Partition function of an Ising model with couplings of both signs on a preferential-attachment graph

Spins σ = ±1 on sites a to h have H = −ΣJσσ′ over 12 bonds.
J = 1: bc, bd, cf, cg, eh
J = −1: ac, ad, be, ch, eg
J = −3: af, ce
Bound ln Z at kT = 3.

Bounds are rounded outwards (lower ones down, upper ones up), and the gaps between them come from the printed numbers.

As a trial state, keep only the tree ac, af, bc, bd, ce, ch, eg. Correlations multiply along it, with t₁ = tanh(1/3) = 0.3215 and t₃ = tanh(1) = 0.7616, so the other bonds' J⟨σσ⟩ are: ad via cb, t₁³; be via c, t₁t₃; cf via a, t₁t₃; cg via e, t₁t₃; eh via c, t₁t₃. Gibbs–Bogoliubov adds (4t₁t₃ + t₁³)/T to 8 ln 2 + 5 ln cosh(1/3) + 2 ln cosh(1), so ln Z ≥ 7.023. Retuning the tree's correlations gives 7.216, with bc moving most, to 0.62.

If a random tree contains each bond with probability ρ, then H is the mean of tree models with couplings J/ρ, and convexity bounds ln Z from above. With the two trees
ac, ad, af, be, ce, cg, eh
af, bc, bd, ce, cf, ch, eg
equally likely, ln Z ≤ 8 ln 2 + 5 ln cosh(2/3) + 2 ln cosh(1) ≤ 7.451. Weighting all spanning trees by Π|J| makes ρ = |J| times the effective resistance: it runs from 90/197 on bc to 165/197 on af. That gives 7.580.

Any n sites can hold Σρ ≤ n − 1, and within that limit the best ρ evens out |J|/ρ. Taking the densest part each time, and then contracting it, gives ce, with Σ|J| = 3 for one tree bond; then af, with Σ|J| = 3 for one tree bond; then the rest, with Σ|J| = 10 for five tree bonds. So ln Z ≤ 8 ln 2 + 2 ln cosh(1) + 5 ln cosh(2/3) ≤ 7.451, whatever the signs.

Splitting Z by the relative signs of some spins merges them into one, which feels the sum of their fields. Each line bounds one branch's ln Z with its own best ρ, after any constant ΣJσσ′/T among the merged spins.
c = d: field −2a + 2b − 3e + f + g − h; 7 ln 2 + 4 ln cosh(1) + 2 ln cosh(2/3) ≤ 7.003
c = −d: field −3e + f + g − h; 7 ln 2 + 2 ln cosh(1) + 2 ln cosh(2/3) + 2 ln cosh(1/3) ≤ 6.244
c = d = e: field −2a + b + f; −1 + 6 ln 2 + 2 ln cosh(1) + ln cosh(1/3) ≤ 4.082
c = d = −e: field −2a + 3b + f + 2g − 2h; 1 + 6 ln 2 + 3 ln cosh(1) + 2 ln cosh(2/3) ≤ 6.876
c = −d = e: field −b + f; −1 + 6 ln 2 + ln cosh(1) + 2 ln cosh(1/3) ≤ 3.702
c = −d = −e: field b + f + 2g − 2h; 1 + 6 ln 2 + ln cosh(1) + 2 ln cosh(2/3) + 2 ln cosh(1/3) ≤ 6.117
c = d = e = a: field b − 2f; −5/3 + 5 ln 2 + ln cosh(2/3) + ln cosh(1/3) ≤ 2.062
c = d = e = −a: field b + 4f; −1/3 + 5 ln 2 + ln cosh(4/3) + ln cosh(1/3) ≤ 3.895
c = d = −e = a: field 3b − 2f + 2g − 2h; 1/3 + 5 ln 2 + ln cosh(1) + 3 ln cosh(2/3) ≤ 4.856
c = d = −e = −a: field 3b + 4f + 2g − 2h; 5/3 + 5 ln 2 + ln cosh(4/3) + ln cosh(1) + 2 ln cosh(2/3) ≤ 6.689
c = −d = e = a: field −b − 2f; −1 + 5 ln 2 + ln cosh(2/3) + ln cosh(1/3) ≤ 2.728
c = −d = e = −a: field −b + 4f; −1 + 5 ln 2 + ln cosh(4/3) + ln cosh(1/3) ≤ 3.228
c = −d = −e = a: field b − 2f + 2g − 2h; 1 + 5 ln 2 + 3 ln cosh(2/3) + ln cosh(1/3) ≤ 5.143
c = −d = −e = −a: field b + 4f + 2g − 2h; 1 + 5 ln 2 + ln cosh(4/3) + 2 ln cosh(2/3) + ln cosh(1/3) ≤ 5.643
The table sums Z over the branches, giving each its own retuned tree for the lower bound. The spins are picked greedily for the upper bound, in an untimed search. Gaps are relative to ln Z − 8 ln 2, which by enumeration is 1.756.
spins merged | ln Z ≥ | ln Z ≤ | gap | time
cd | 7.272 | 7.387 | 6.5% | 0.05 s
cde | 7.294 | 7.328 | 1.9% | 0.04 s
cdea | 7.301 | 7.302 | 0.057% | 0.01 s

Of four rings of 3 bonds, none is frustrated; of four rings of 4 bonds, none is frustrated. Enumeration gives the levels −16 (×2), −12 (×6), −10 (×8), −8 (×10), … and ln Z = 7.301. Bethe's choice ρ = 1 gives 6.958, which the bounds already show to be too low. At other temperatures, without branching, ln Z is bounded as follows.
T | tree ≥ | exact | reweighted ≤
12 | 5.63 | 5.65 | 5.68
6 | 5.92 | 5.98 | 6.06
3/2 | 11.61 | 11.64 | 11.74
3/4 | 22.04 | 22.04 | 22.06